Intermediate Hamiltonians for the Hellmann pseudopotential in two dimensions

In the continuum in two dimensions, H = −½∇² + V(r) in atomic units, with V(r) = −1/r + 20e^(−0.5r)/r. Bound the lowest level E with m = 0 and with |m| = 1, by splitting off a solvable Coulomb Hamiltonian H₀ and projecting the rest on N functions. Errors, in brackets, are relative to the binding energy.

Bounds are rounded outwards (lower ones down, upper ones up), and the Sturmians' κ and Z in the safe direction. Errors come from the printed numbers.

Write H = H₀ + W with W > 0. By Cauchy–Schwarz, W ≥ Σ|i⟩(B⁻¹)ᵢⱼ⟨j| for any N functions, where Bᵢⱼ = ⟨i|1/W|j⟩. Bazley takes H₀'s lowest eigenstates, so the levels are bounded below by those of an N×N matrix, but capped at the first level of H₀ that is left out. Ritz's upper bound uses ⟨i|W|j⟩ in place of B⁻¹. Integrals and eigenvalues are enclosed in interval arithmetic, and errors are measured from the middle of a validated node count's interval. The tables give that matrix's lowest eigenvalue, the cap, and the resulting bounds.

For m = 0, −0.0602052 < E < −0.0602051, and the next level is between −0.03305 and −0.03304. The base potential −1.05/r leaves W = 0.05/r + 20e^(−0.5r)/r. H₀'s levels begin −2.205, −0.245 and −0.0882, and its first two reduced radial functions are √r e^(−21r/10) and (1 − 7r/5)√r e^(−7r/10). In the first, ⟨1/W⟩ ≈ 0.0346912, whose inverse 28.8258 replaces ⟨W⟩ = 353787/4700 ≈ 75.2738. For N = 2, with normalized functions, B ≈ [[0.03469116, −0.02285744], [−0.02285744, 1.699625]] and B⁻¹ ≈ [[29.0835, 0.391130], [0.391130, 0.593625]].
N | matrix's lowest | cap | lower | Ritz | lower, next level
1 | 26.62 | −0.245 | −0.245 (307%) | 73.1 (122000%) | −0.245 (641%)
2 | 0.3429 | −0.0882 | −0.0882 (46%) | 2.01 (3440%) | −0.0882 (167%)
3 | −0.07328 | −0.045 | −0.0733 (22%) | −0.0130 (78%) | −0.0450 (36%)
4 | −0.06969 | −49/1800 | −0.0697 (16%) | −0.0564 (6.3%) | −0.0405 (23%)
6 | −0.06753 | −441/33800 | −0.0676 (12%) | −0.0580 (3.7%) | −0.0391 (18%)
The cap sets the lower bound on E at N = 1 and 2.

The deeper base −2.2/r, tuned for N = 6, has the levels −9.68, −242/225 and −0.3872. In its lowest state, ⟨1/W⟩ ≈ 0.01263111, whose inverse 79.1696 replaces ⟨W⟩ = 411752/2325 ≈ 177.098. For N = 2, with normalized functions, B ≈ [[0.0126311, −0.00560056], [−0.00560056, 0.186241]] and B⁻¹ ≈ [[80.2395, 2.41293], [2.41293, 5.44195]].
N | matrix's lowest | cap | lower | Ritz | lower, next level
1 | 69.49 | −242/225 | −1.08 (1690%) | 168 (279000%) | −1.08 (3170%)
2 | 4.279 | −0.3872 | −0.388 (544%) | 8.15 (13600%) | −0.388 (1070%)
3 | 0.2562 | −242/1225 | −0.198 (229%) | 0.743 (1330%) | −0.198 (499%)
4 | −0.04556 | −242/2025 | −0.1196 (99%) | −0.0132 (78%) | −0.1196 (262%)
6 | −0.0602354 | −242/4225 | −0.060236 (0.051%) | −0.06010 (0.17%) | −0.0573 (73%)
The cap sets the lower bound on E at N = 1, 2, 3 and 4.

Bound Coulomb states are not complete, but the Sturmians Sₙ, which are √r e^(−κr) times Laguerre polynomials orthonormal in the weight 1/r, are. With a base −Z/r, they make H₀ + ½κ² diagonal, with entries κ(n + 0.5) − Z for n = 0, 1, …. Projecting W on Sₙ/r then proves E ≥ −½κ² if that diagonal plus B⁻¹ is positive, and no omitted entry is negative. Any Z ≥ 1 keeps W positive, and Z is taken about as large as the omitted entries allow. The Ritz column uses its own κ, at which −½κ² is its result. For N = 1, κ = 0.7 and Z = 1.05 give the entries −0.7 and 0, and B⁻¹ ≈ 12.9280 lifts the first to 12. For N = 2, κ = 0.42 and Z = 1.05 give the entries −0.84, −0.42 and 0. Then B ≈ [[0.1188701, −0.1471776], [−0.1471776, 0.6835050]], and the sum [[10.6307, 2.46996], [2.46996, 1.57490]] has determinant 11.
N | κ | Z | lower | Sturmian Ritz | time
1 | 0.7 | 1.05 | −0.245 (307%) | none found | 60 ms
2 | 0.42 | 1.05 | −0.0882 (46%) | −0.0123 (80%) | 0.2 s
3 | 0.3486 | 1.21 | −0.06077 (0.94%) | −0.0432 (28%) | 0.3 s
4 | 0.34741 | 1.56 | −0.06035 (0.24%) | −0.05947 (1.2%) | 0.4 s
6 | 0.34704 | 2.2 | −0.060219 (0.023%) | −0.06004 (0.27%) | 0.8 s
From below, six Sturmians beat the best result with six bound states.

For |m| = 1, −0.056582362 < E < −0.056582361, and the next level is between −0.03141 and −0.03140. With the base −1.05/r, H₀'s levels begin −0.245, −0.0882 and −0.045, and its first two reduced radial functions are r^(3/2) e^(−7r/10) and (1 − 7r/25)r^(3/2) e^(−21r/50). In the first, ⟨1/W⟩ ≈ 1.206549, whose inverse 0.828810 replaces ⟨W⟩ = 2577071/685900 ≈ 3.75721. For N = 2, with normalized functions, B ≈ [[1.20655, −3.09170], [−3.09170, 54.3463]] and B⁻¹ ≈ [[0.970246, 0.0551962], [0.0551962, 0.0215406]].
N | matrix's lowest | cap | lower | Ritz | lower, next level
1 | 0.5838 | −0.0882 | −0.0882 (56%) | 3.52 (6320%) | −0.0882 (181%)
2 | −0.07049 | −0.045 | −0.0705 (25%) | 0.0242 (143%) | −0.0450 (43%)
3 | −0.06578 | −49/1800 | −0.0658 (16%) | −0.0540 (4.6%) | −0.0398 (27%)
4 | −0.06397 | −441/24200 | −0.0640 (13%) | −0.0549 (3.0%) | −0.0385 (23%)
6 | −0.06261 | −0.0098 | −0.0627 (11%) | −0.0554 (2.1%) | −0.0374 (19%)
The cap sets the lower bound on E at N = 1.

The deeper base −2.4/r, tuned for N = 6, has the levels −1.28, −0.4608 and −288/1225. In its lowest state, ⟨1/W⟩ ≈ 0.1230953, whose inverse 8.12379 replaces ⟨W⟩ = 19367312/1266325 ≈ 15.2941. For N = 2, with normalized functions, B ≈ [[0.1230953, −0.1026204], [−0.1026204, 1.041692]] and B⁻¹ ≈ [[8.85067, 0.871907], [0.871907, 1.04587]].
N | matrix's lowest | cap | lower | Ritz | lower, next level
1 | 6.844 | −0.4608 | −0.461 (715%) | 14.1 (25000%) | −0.461 (1370%)
2 | 0.4779 | −288/1225 | −0.236 (317%) | 1.23 (2270%) | −0.236 (651%)
3 | −0.02160 | −32/225 | −0.1423 (151%) | 0.0394 (170%) | −0.143 (355%)
4 | −0.055916 | −288/3025 | −0.0953 (68%) | −0.0550 (2.8%) | −0.0953 (203%)
6 | −0.056582711 | −0.0512 | −0.05658272 (0.00063%) | −0.0565806 (0.0031%) | −0.0512 (63%)
The cap sets the lower bound on E at N = 1, 2, 3 and 4.

With Sturmians, the entries are κ(n + 1.5) − Z. For N = 1, κ = 0.42 and Z = 1.05 give the entries −0.42 and 0, and B⁻¹ ≈ 1.82360 lifts the first to 1.4. For N = 2, κ = 0.3378 and Z = 1.18 give the entries −0.6733, −0.3355 and 0.0023. Then B ≈ [[0.6922880, −0.8345674], [−0.8345674, 2.100695]], and the sum [[2.09886, 1.10133], [1.10133, 0.578070]] has determinant 0.00036.
N | κ | Z | lower | Sturmian Ritz | time
1 | 0.42 | 1.05 | −0.0882 (56%) | −0.0084 (85%) | 70 ms
2 | 0.3378 | 1.18 | −0.05706 (0.84%) | −0.0380 (33%) | 0.2 s
3 | 0.33688 | 1.51 | −0.05675 (0.30%) | −0.05567 (1.6%) | 0.3 s
4 | 0.33654 | 1.85 | −0.056630 (0.084%) | −0.05594 (1.1%) | 0.5 s
6 | 0.336412 | 2.5 | −0.0565866 (0.0075%) | −0.056557 (0.045%) | 0.7 s
From below, these Sturmians don't beat the best result with six bound states.